2 + 3 + 2 unequal charges on the sphere S² with the long-range repulsion −r

7 classical particles lie on the unit sphere in ℝ³: 2 of kind A with charge q = 1, 3 of kind B with charge q = 2 and 2 of kind C with charge q = 3. A pair at chord distance r has the energy qq′ times −r. Enclose the lowest total energy E₀.

Bounds are rounded outwards (lower ones down, upper ones up). Unless stated otherwise, gaps come from the printed bounds.

With t = x·y = 1 − r²/2, two unit charges have f(t) = −(2 − 2t)^(1/2). The zonal polynomials of S² are P₁ = t, P₂ = (3t² − 1)/2, P₃ = (5t³ − 3t)/2, P₄ = (35t⁴ − 30t² + 3)/8, … By the addition theorem, Σ_ij z_i z_j P_k(t_ij) ≥ 0 for any weights z.

First take z = q. Then any h = Σ c_k P_k ≤ f with c₁, c₂, … ≥ 0 gives E₀ ≥ [196c₀ − 32h(1)]/2, as Σq = 14 and Σq² = 32. That is the Delsarte–Yudin problem for M = 49/8 ≈ 6.125 equal particles. If their low multipoles vanished, a particle's partners would have Σ t^j = M⟨t^j⟩ − 1, with the uniform average ⟨t^j⟩, that is −1, 1.0417, −1, 0.225, … The best h of degree m touches f at the nodes t of their Gauss or Radau rule, with weights w, and proves 16 Σ w f. The table uses the unrounded t and w.
m | t (w) | f(t) | lower bound
1 | −0.195 (5.13) | −1.546 | −126.78
2 | −1 (1.04), 0.010 (4.08) | −2.000, −1.407 | −125.257
3 | −0.962 (1.12), 0.020 (4) | −1.981, −1.400 | −125.233

A single h touches f at the same t for all pairs, whatever their charges. Instead give pairs of the kinds a and b their own h_ab = c_ab + Σ G_k[a, b] P_k ≤ f. If the matrices G_k are positive semidefinite, each multipole term T_k = ½ Σ_ij q_i q_j G_k[a_i, a_j] P_k(t_ij) is nonnegative, and E is a constant plus Σ_pairs qq′(f − h_ab) + Σ T_k. A certificate of degree 3, checked in interval arithmetic, is
h_AA = −1.3482 + 0.779 P₁ + 0.1594 P₂ + 0.0563 P₃
h_AB = −1.35074 + 0.7575 P₁ + 0.1333 P₂ + 0.0298 P₃
h_AC = −1.36245 + 0.7295 P₁ + 0.1039 P₂ + 0.012 P₃
h_BB = −1.35894 + 0.7368 P₁ + 0.1115 P₂ + 0.0159 P₃
h_BC = −1.37109 + 0.7095 P₁ + 0.0869 P₂ + 0.0064 P₃
h_CC = −1.38371 + 0.6833 P₁ + 0.0678 P₂ + 0.0026 P₃
The G_k pass an exact positivity test, with determinants 1.1×10⁻⁸, 3.0×10⁻¹⁰, 1.7×10⁻¹⁰. The constant is qq′c_ab for each pair, less ½q² Σ_k G_k[a, a] for each particle:
E₀ ≥ 1 × (−1.3482) + 12 × (−1.35074) + 12 × (−1.36245) + 12 × (−1.35894) + 36 × (−1.37109) + 9 × (−1.38371) − 1 × 0.9947 − 6 × 0.8642 − 9 × 0.7537 = −124.98959.

Semidefinite programs give the best certificates. The middle columns are the dual optimum's nearest shell with at least 0.05 partners, as t (partners), and are uncertified.
degree | A around A | A around B | A around C | B around B | B around C | C around C | lower bound | seconds
1 | 0.042 (1) | −0.04 (2) | −0.148 (2) | −0.128 (2) | −0.246 (3) | −0.375 (1) | −126.66 | 0.06
2 | 0.386 (1) | 0.257 (1.96) | 0.072 (0.96) | 0.117 (1.1) | −0.098 (2.78) | −0.32 (1) | −125.108 | 0.09
3 | 0.631 (0.8) | 0.373 (1.08) | 0.077 (1.63) | 0.135 (1.74) | −0.098 (2.35) | −0.301 (1) | −124.9865 | 0.1
4 | 0.628 (0.93) | 0.342 (1.25) | 0.138 (1.2) | 0.119 (1.62) | −0.091 (2.41) | −0.261 (1) | −124.9728 | 0.2
7 | 0.634 (0.59) | 0.357 (1.49) | 0.132 (1.05) | 0.12 (1.32) | −0.084 (2.48) | −0.261 (1) | −124.9681 | 0.3
14 | 0.634 (0.59) | 0.357 (1.49) | 0.132 (1.05) | 0.12 (1.32) | −0.084 (2.48) | −0.262 (1) | −124.9681 | 0.4

The best of 800 numerical descents (point group Cs) has its nearest pairs in these ranges (up to four in a row).
pairs | t (partners) | energy of all such pairs
A around A | 0.68 (1) | −0.80446
A around B | 0.43 (0.67), 0.27 (0.67), −0.37 (0.67) | −15.69786
A around C | 0.06 (1), −0.9 (1) | −19.90927
B around B | 0.1 (1.33), −0.98 (0.67) | −18.69813
B around C | −0.02 (1), −0.09 (1.5), −0.93 (0.5) | −55.50610
C around C | −0.27 (1) | −14.33839
So −124.9681 ≤ E₀ ≤ −124.9542. Relative to the correlation energy (the 15.62 saved over random positions), the gap is 1.8% with a single h of degree 3, and with matrices 11% at degree 1, 0.98% at 2, 0.21% at 3, 0.12% at 4, 0.089% at 7 and 0.089% at 14.

From unrounded values, the last gap comes from f − h on AB pairs (21%), T₄ (21%), T₅ (20%), f − h on BC pairs (11%) and other terms, each no larger (27% in all). In the degree-14 certificate, the top eigenvectors of G₁, G₂, …, times the charges, weight a C 2.8, 1.91, 0.49 times as much as an A, against the charge ratio 3.